Casimir bounds for Mn₁₄ as a ring of 14 with third-neighbour bonds

All 14 sites are Mn²⁺ (s = 5/2). H = Σ J Sᵢ·Sⱼ over 28 bonds (model values, cm⁻¹):
J = 1 on the path 1–2–…–14, 1–4, 1–12, 1–14, 2–5, 2–13, 3–6, 3–14, 4–7, 5–8, 6–9, 7–10, 8–11, 9–12, 10–13, 11–14
Bound E₀, the lowest of its 7.8×10¹⁰ energies, by splitting H into solvable pieces.

Bounds, including those in the coupled state's steps, are rounded outwards (lower ones down, upper ones up). Gaps, the slack and its shares come from the printed numbers.

If H is a sum of pieces, E₀ is at least the sum of their lowest eigenvalues. S(A) sums the spins on the sites A, so S(A)² = Σ s(s+1) + 2Σ Sᵢ·Sⱼ. Two such spins of sizes a and b, coupled to c (written a ⊗ b → c), have S(A)·S(B) = [c(c+1) − a(a+1) − b(b+1)]/2. Images are under the 28 symmetries generated by (1 2)(3 14)(4 13)(5 12)(6 11)(7 10)(8 9) and (1 14 13 12 11 10 9 8 7 6 5 4 3 2).

Minimizing each bond, E₀ ≥ −28×(5/2)×(5/2 + 1) = −245. That would need S₁·S(2,4,12,14) = −4×8.75 = −35, below its minimum −27.5.

A star is a site with some of its neighbours. A linear program shares the couplings among stars:
  0.5 S₁·S(2,4,12,14) ≥ −0.5×(5/2)×(10 + 1) = −13.75 [14 images]
Pairs in several pieces get their full J: 2×0.5 = 1 on 1–2, 1–4 (and pairs equivalent by symmetry). So E₀ ≥ −14×13.75 = −192.5. Bicliques such as S(1,3)·S(2,4,14) gain nothing.

Any state's mean energy bounds E₀ from above. A collinear state with 2, 4, 6, 8, 10, 12, 14 down satisfies every bond and gives −28×6.25 = −175. In a coupled state Sᵢ acts as gᵢS(A) (projection theorem), with g = 1 at first. Joining A to B adds the energy K times the product S(A)·S(B), where K = Σ J gᵢgⱼ over the bonds between them:
  Align S(1,3,5,7,9) to 25/2: g = 1/5.
  Align S(4,6) to 5: g = 1/2.
  Align S(8,10,12,14) to 10: g = 1/4.
  S(8,10,12,14) with S₁₁, 10 ⊗ 5/2 → 15/2: product (63.75 − 110 − 8.75)/2 = −27.5, K = 4×1×(1/4) = 1, energy −27.5; g scales by (110 − 27.5)/63.75 = 22/17 and −5/17.
  S₂ with S(8,10,11,12,14), 5/2 ⊗ 15/2 → 10: product (110 − 8.75 − 63.75)/2 = 18.75, K = 0, energy 0; g scales by (8.75 + 18.75)/110 = 1/4 and 3/4.
  S(1,3,5,7,9) with S(4,6), 25/2 ⊗ 5 → 15/2: product (63.75 − 168.75 − 30)/2 = −67.5, K = 8×1×(1/5)×(1/2) = 0.8, energy −54; g scales by (168.75 − 67.5)/63.75 = 27/17 and −10/17.
  S(2,8,10,11,12,14) with S₁₃, 10 ⊗ 5/2 → 15/2: product (63.75 − 110 − 8.75)/2 = −27.5, K = 1×(1/4) + 3×1×(33/136) = 133/136, energy −7315/272; g scales by (110 − 27.5)/63.75 = 22/17 and −5/17.
  S(1,3…7,9) with S(2,8,10…14), 15/2 ⊗ 15/2 → 0: product (0 − 63.75 − 63.75)/2 = −63.75, K = 3×1×(27/85)×(11/34) + 9×1×(363/1156)×(27/85) > 1.2060, energy < −76.88.
So E₀ ≤ −27.5 − 54 − 7315/272 − 76.88 < −185.27, with S = 0.

method | certified E₀ | relative gap to −189.18
28 bonds | ≥ −245.00 | 30%
+ 154 stars | ≥ −192.50 | 1.8%
+ 42 bicliques | ≥ −192.50 | 1.8%
+ mixtures of S(A)², S(B)², S(A)·S(B) on pairs, ≤ 6 connected sites, stars or bicliques (<0.1 s) | ≥ −192.50 | 1.8%
SDP, ⟨O†O⟩ ≥ 0 for O linear in the spins (7 moments, <0.1 s) | ≥ −245.01 | 30%
SDP, O quadratic (194 moments, 0.2 s) | ≥ −189.33 | 0.079%
collinear | ≤ −175.00 | 7.5%
coupled | ≤ −185.27 | 2.1%
matrix-product state (80 multiplets kept, S = 0, 3 s) | ≤ −189.18 | 0

Uncertified ⟨Sᵢ·Sⱼ⟩, averaged over images, in the matrix-product state (coupled state in brackets): −6.79 (−6.62) on 1–2, −6.73 (−6.62) on 1–4. The last split's slack, −189.18 + 192.5 = 3.32, divides among its pieces by how far their means in that state (from unrounded correlations) exceed their minima:
piece | mean | minimum | share with images
0.5 S₁·S(2,4,12,14) | −13.513 | −13.75 | 100%